Lower bounds from smaller clusters, for a biexciton with hole masses 3 and 1 and electron mass 1

Four point charges move in continuous three-dimensional space, with H = Σ pᵢ²/2mᵢ + Σᵢ<ⱼ qᵢqⱼ/rᵢⱼ and ħ = 1. Particles 1 to 4 have charges +1, +1, −1, −1 and masses 3, 1, 1, 1. E is the bottom of the spectrum, at zero total momentum, with identical particles symmetric in space. Labels such as 13 name groups of particles. Bound E by splitting H.

Bounds are rounded outwards (lower ones down, upper ones up), with each ν in the sums over pairs rounded down. Gaps, and percentages of them, come from the printed numbers.

If H is split into pieces, E is at least the sum of their ground energies. An attraction −g/r with kinetic energy νk²/2, where the momentum k is conjugate to the separation, has the ground energy −g²/(2ν). An isolated pair has ν = 1/mᵢ + 1/mⱼ:
attracting pairs | g | ν | energy alone
13, 14 | 1 | 4/3 | −0.375
23, 24 | 1 | 2 | −0.25

Drop the repulsions (12, 34) and divide each particle's kinetic energy equally among its attractions. Rounded down, the pairs get ν₁₃ = ν₁₄ = 2/3; ν₂₃ = ν₂₄ = 1, so E ≥ −½[2 × 1/(2/3) + 2 × 1/1] = −2.5000. Better, particle 1 gives 0.5 to 13 and 0.5 to 14; 2 gives 0.5 to 23 and 0.5 to 24; 3 gives 0.67 to 13 and 0.33 to 23; 4 gives 0.67 to 14 and 0.33 to 24. Then ν₁₃ = ν₁₄ = 0.8366; ν₂₃ = ν₂₄ = 0.83, and E ≥ −½[2 × 1/0.8366 + 2 × 1/0.83] ≥ −2.4002.

At zero total momentum p₁ can be eliminated, and any combination Σcₙpₙ with cⱼ − cᵢ = 1 (and c₁ = 0) is conjugate to the separation of i and j. A semidefinite program picks
k₁₃ = 0.416p₂ + p₃ + 0.22p₄, ν₁₃ = 1.061
k₁₄ = 0.416p₂ + 0.22p₃ + p₄, ν₁₄ = 1.061
k₂₃ = −0.61p₂ + 0.39p₃ − 0.131p₄, ν₂₃ = 1.298
k₂₄ = −0.61p₂ − 0.131p₃ + 0.39p₄, ν₂₄ = 1.298
To three decimals, Σνk² is 1.333p₂² + 1.332p₃² + 1.332p₄² + 0.667p₂·p₃ + 0.667p₂·p₄ + 0.668p₃·p₄, and twice the kinetic energy is 1.333p₂² + 1.333p₃² + 1.333p₄² + 0.667p₂·p₃ + 0.667p₂·p₄ + 0.667p₃·p₄. Unrounded, the latter minus the former is positive semidefinite. So E ≥ −½[2 × 1/1.061 + 2 × 1/1.298] ≥ −1.7130.

A triple can also keep part of a repulsion. Each takes a positive part of the kinetic form, which fixes its three ν (rounded here, with their shares of the isolated values; the rest of each is spent in triples that lack that pair). Its energy is at least inf (hφ)/φ for its Hamiltonian h and any φ > 0 (Barta). Here log φ is a polynomial of 255 terms in compactified distances, and Bernstein expansions verify the infimum. With optimized shares:
134: potential −0.59/r₁₃ − 0.59/r₁₄ + 0.65/r₃₄, with ν₁₃ = 0.6853 (51%), ν₁₄ = 0.6853 (51%), ν₃₄ = 0.3514 (18%). Its pair 13 alone would have −0.2540, and the triple is above −0.25723.
234: potential −0.37/r₂₃ − 0.37/r₂₄ + 0.35/r₃₄, with ν₂₃ = 0.7204 (36%), ν₂₄ = 0.7204 (36%), ν₃₄ = 0.0383 (1.9%). Its pair 23 alone would have −0.09502, and the triple is above −0.11346.
123 (and likewise 124): potential −0.41/r₁₃ − 0.63/r₂₃ + 0.5/r₁₂, with ν₁₃ = 0.6165 (46%), ν₂₃ = 1.1194 (56%), ν₁₂ = 0.1402 (11%). Its pair 23 alone would have −0.1773, and the triple is above −0.18140.
So E ≥ −0.25723 − 0.11346 − 2 × 0.18140 ≥ −0.7335.

Alternatively, keep all six forces. At each distance R of its nuclei, a hydrogen molecule's electrons lie above the clamped curve W(R), which includes 1/R and is bounded below separately. Let −ε(s) be the resulting lower bound on the nuclear motion sk²/2 + W, so that ε(0) = 1.1746. Let 3 and 4 play the molecule's electrons, with an inverse mass of at least a = 1, and keep only the relative motion of 1 and 2, whose inverse masses, rounded down, add up to ν = 1.3333. Scaling gives s = ν/a ≥ 1.3, and E ≥ −ε/a = −1.0118/1 ≥ −1.0118. Better, give a share θ of the whole potential to this molecule, with a = 0.9933, and the rest to a second, of opposite charges, in which 1 and 2 play the electrons, with inverse mass b = 0.3333. What is left lets the nuclei vibrate with s = (1.3333 − 2b)/a ≥ 0.67 and (2 − 2a)/b ≥ 0.04. So E ≥ −1.0118θ²/a − 1.1181(1 − θ)²/b, whose maximum, near θ = 0.767, is at least −0.7814. The value ε = 1.0118 isn't set by the well, but is all that is proved about W beyond R = 170.

From above, 200 correlated Gaussians give E ≤ −0.6477, in ball arithmetic. Relative to that energy:
pieces | E ≥ | gap | seconds
pairs, equal shares | −2.5000 | 286% | –
pairs, tuned shares | −2.4002 | 271% | –
pairs, mixed momenta | −1.7130 | 164% | 0.02
triples | −0.7335 | 13% | 55
one hydrogen molecule | −1.0118 | 56% | –
two hydrogen molecules | −0.7814 | 21% | –
Thus −0.7335 ≤ E ≤ −0.6477, from the row for triples. Triples close 92% of the gap that pairs leave.

The rest is uncertified. The triples' own trial energies add up to −0.7281, so up to about 6.3% of their gap comes from bounding them, and the rest from the splitting. With the repulsions dropped, the best triples would give about −1.66. In the Gaussian state the repulsion is 0.280 (12) and 0.283 (34), or 53% of the pairs' gap of 1.0653. Each triple's mean in that state exceeds its bound. The last column is the loss, relative to |E|, of the best splitting without that triple and its copies.
triple | mean | excess, over all copies | loss without it
134 | −0.23328 | 0.02395 | 24%
234 | −0.09224 | 0.02122 | 14%
123 (×2) | −0.16109 | 0.04062 | 63%

The relaxations' optimal ⟨1/r⟩, beside the Gaussian state's:
pairs | coupling | pairs' optimum | triples' optimum | Gaussians
12 | +1 | dropped | 0.27 | 0.280
13, 14 | −1 | 0.943 | 0.56 | 0.539
23, 24 | −1 | 0.770 | 0.42 | 0.391
34 | +1 | dropped | 0.24 | 0.283